32 spin-polarized electrons on Haldane's sphere at 2l = 40 with Coulomb repulsion in the n = 2 level

N = 32 spin-polarized electrons share the 41 orbitals of one Landau level on a sphere, a finite shell with l = 20. That is the value 2l = (5/4) N of the conjugate Laughlin ν = 4/5 state. With n_m the number of pairs of angular momentum 2l − m (m odd), and Haldane's pseudopotentials V_m as coefficients,
H = 0.3994 n₁ + 0.3577 n₃ + 0.2998 n₅ + 0.2393 n₇ + 0.2087 n₉ + 0.1889 n₁₁ + 0.1749 n₁₃ + 0.1643 n₁₅ + 0.1562 n₁₇ + 0.1496 n₁₉ + 0.1444 n₂₁ + 0.14 n₂₃ + 0.1365 n₂₅ + 0.1336 n₂₇ + 0.1313 n₂₉ + 0.1294 n₃₁ + 0.1279 n₃₃ + 0.1268 n₃₅ + 0.1261 n₃₇ + 0.1257 n₃₉.
These are the rounded values for 1/r (in units of e²/εℓ) in the n = 2 Landau level, with r the chord in magnetic lengths ℓ and radius √18. There is no neutralizing background. Bound the ground-state energy E.

Bounds are rounded outwards (lower ones down, upper ones up), and the certificate's constant down. Gaps come from the printed numbers, and the shares of the excess are rounded to sum to 100%.

The 20 numbers n_m ≥ 0 sum to 496. Spread evenly over the pair states they give 108.991, the mean energy of all 3.5×10⁸ states. The occupations 00111111111111111100000111111111111111100 of the L_z orbitals give E ≤ 108.238. An unrestricted determinant (0.4 s) gives E ≤ 108.153. Gaps to the best upper bound are given as shares of the 0.838 gained below that mean.

Minimizing ⟨H⟩ over mean n_m, under conditions that every state obeys, bounds E from below. The rank-k density multipole has the square G_k = 32 + 2 Σ R_k(m) n_m ≥ 0, where the 6j symbol in R_k(m) = 41(−1)^m{20 20 40−m; 20 20 k} makes it a polynomial in x = (40 − m)(41 − m)/840 − 1: R₁ = x, R₂ = (840 x² + x − 280)/559. The nine holes form h_m = n_m − (23/41) w_m ≥ 0 pairs in a channel of w_m states, so n₁ ≥ 1817/41, n₃ ≥ 1725/41, n₅ ≥ 1633/41 and so on.
With G₁ alone, the minimum 90.216 has n₁₁ ≈ 247.58 and n₁₃ ≈ 248.42, where R₁ ≈ 0.036, −0.100 and G₁ = 0. Dually, with rounded multipliers, every V_m ≥ 0.1852 + 0.1032 R₁, and Σ R_k n_m ≥ −16, so E ≥ 496·0.1852 − 16·0.1032 ≥ 90.208.
With G₁ and G₂ alone, the minimum 101.041 has n₇ ≈ 252.48, n₉ ≈ 120.63 and n₃₉ ≈ 122.88, where R₂ ≈ −0.331, −0.451, 0.993 and G₁ = G₂ = 0. Dually, again with rounded multipliers, every V_m ≥ 0.2105 + 0.1483 R₁ + 0.0635 R₂, so E ≥ 496·0.2105 − 16·0.2118 ≥ 101.019.
With G₁, …, G₃ alone, the minimum 105.402 has n₁ ≈ 76.17, n₉ ≈ 245.48, n₂₅ ≈ 157.40 and n₂₇ ≈ 16.95, where R₃ ≈ 0.298, −0.260, 0.163, −0.024 and G₁ = G₂ = G₃ = 0.
With G₁, …, G₆ alone, the minimum 105.507 has n₁ ≈ 78.10, n₉ ≈ 235.75, n₂₃ ≈ 153.87, n₂₅ ≈ 1.49 and n₃₉ ≈ 26.79, where R₆ ≈ −0.393, −0.101, 0.087, −0.165, 0.950 and G₁ = G₂ = G₃ = G₆ = 0.
Each row gives the bound, and the multipole that its minimum violates most, both from unrounded n_m.
conditions | E ≥ | gap | worst multipole | time
G_k, k ≤ 1 | 90.216 | 2140% | G₂ = −457 | <1 ms
G_k, k ≤ 2 | 101.041 | 849% | G₃ = −481 | 1 ms
G_k, k ≤ 3 | 105.402 | 328% | G₇ = −215 | 1 ms
G_k, k ≤ 4 | 105.402 | 328% | G₇ = −215 | 1 ms
G_k, k ≤ 5 | 105.402 | 328% | G₇ = −215 | 2 ms
G_k, k ≤ 6 | 105.507 | 316% | G₇ = −324 | 2 ms
G_k, k ≤ 8 | 106.703 | 173% | G₉ = −231 | 3 ms
G_k, k ≤ 10 | 107.458 | 83% | G₁₃ = −131 | 8 ms
G_k, k ≤ 12 | 107.458 | 83% | G₁₃ = −131 | 10 ms
G_k, k ≤ 16 | 107.666 | 58% | G₁₉ = −50 | 20 ms
G_k, k ≤ 20 | 107.673 | 57% | G₂₁ = −53 | 40 ms
G_k, k ≤ 28 | 107.682 | 56% | G₃₀ = −9.6 | 80 ms
G_k, k ≤ 40 | 107.689 | 55% | all ≥ 0 | 0.2 s
all G_k, holes | 107.926 | 27% | all ≥ 0 | 0.3 s
Onsager's choice, subtracting the potential's own multipole expansion, gives 106.664 (gap 178%).

A rounded certificate for the full linear program subtracts
0.075312 G₁ + 0.036727 G₂ + 0.010709 G₃ + 0.001217 G₆ + 0.00138 G₇ + 0.000279 G₁₁ + 0.000331 G₂₃ + 0.000401 G₂₄ + 0.000316 G₂₅ + 0.025917 h₃ + 0.019781 h₅ + 0.000618 h₁₁ + 0.000587 h₁₃ + 0.000464 h₁₅ + 0.000163 h₁₉ + 0.000153 h₃₃ + 0.001172 h₃₅ + 0.001986 h₃₇ + 0.003198 h₃₉
from H, leaving the constant −2.097759 and pair energies ≥ 0.221821. So E ≥ 496·0.221821 − 2.097759 ≥ 107.925. The best trial state's excess of 0.228 over that sits, by unrounded values, in G₂ (39%), h₅ (16%), G₁ (14%), G₃ (10%), h₃ (6%) and G₇ (4%), with the other 11% in smaller terms. The unrounded certificate, which isn't printed, proves the stronger 107.926.

For cubic O, O†O + OO† has no three-body part, so it constrains the n_m too. Its positivity for O = a†a†a† (T1: 55 blocks up to 7×7, 0.2 s) leaves the bound as it is. Adding O = a†a†a (T2: 59 blocks up to 20×20, 0.5 s) gives 107.976 (gap 21%). In all, 107.976 ≤ E ≤ 108.153, with the lower bound from the run with T2, whose own certificate isn't printed.

The mean n_m for m ≤ 19 at each optimum, and the structure factor from all the unrounded n_m (uncertified):
m | x | spread evenly | linear program | + T1, T2 | best trial
1 | 0.86 | 47.79 | 45.90 | 45.74 | 46.38
3 | 0.67 | 45.37 | 42.07 | 42.07 | 42.59
5 | 0.50 | 42.95 | 39.83 | 39.83 | 41.65
7 | 0.34 | 40.53 | 37.93 | 45.61 | 41.32
9 | 0.18 | 38.11 | 55.35 | 41.27 | 40.23
11 | 0.04 | 35.69 | 33.10 | 37.05 | 37.66
13 | −0.10 | 33.27 | 30.85 | 33.22 | 34.61
15 | −0.23 | 30.85 | 28.61 | 30.22 | 31.49
17 | −0.34 | 28.43 | 29.68 | 27.48 | 28.17
19 | −0.45 | 26.01 | 24.12 | 25.09 | 25.05
G_k/32 for k = 1, …, 12, linear program: 0, 0, 0, 0.49, 0.75, 0, 0, 0.08, 0.57, 0.51, 0, 0.01.
+ T1, T2: 0.00, 0.01, 0.04, 0.44, 0.58, 0.16, 0.12, 0.15, 0.27, 0.36, 0.31, 0.24.
Best trial: 0.01, 0.07, 0.07, 0.57, 0.29, 0.16, 0.22, 0.22, 0.23, 0.26, 0.25, 0.26.

Adding ⟨H⟩ ≤ 108.154 (just above the upper bound) and extremizing each quantity proves that every ground state has 44.31 ≤ ⟨n₁⟩ ≤ 49.02, 42.07 ≤ ⟨n₃⟩ ≤ 47.37, 1.31 ≤ ⟨G₄⟩ ≤ 30.18 and G₁ ≤ 2.36. As L(L + 1) = 420 G₁, its angular momentum is L ≤ 30, out of a possible 144.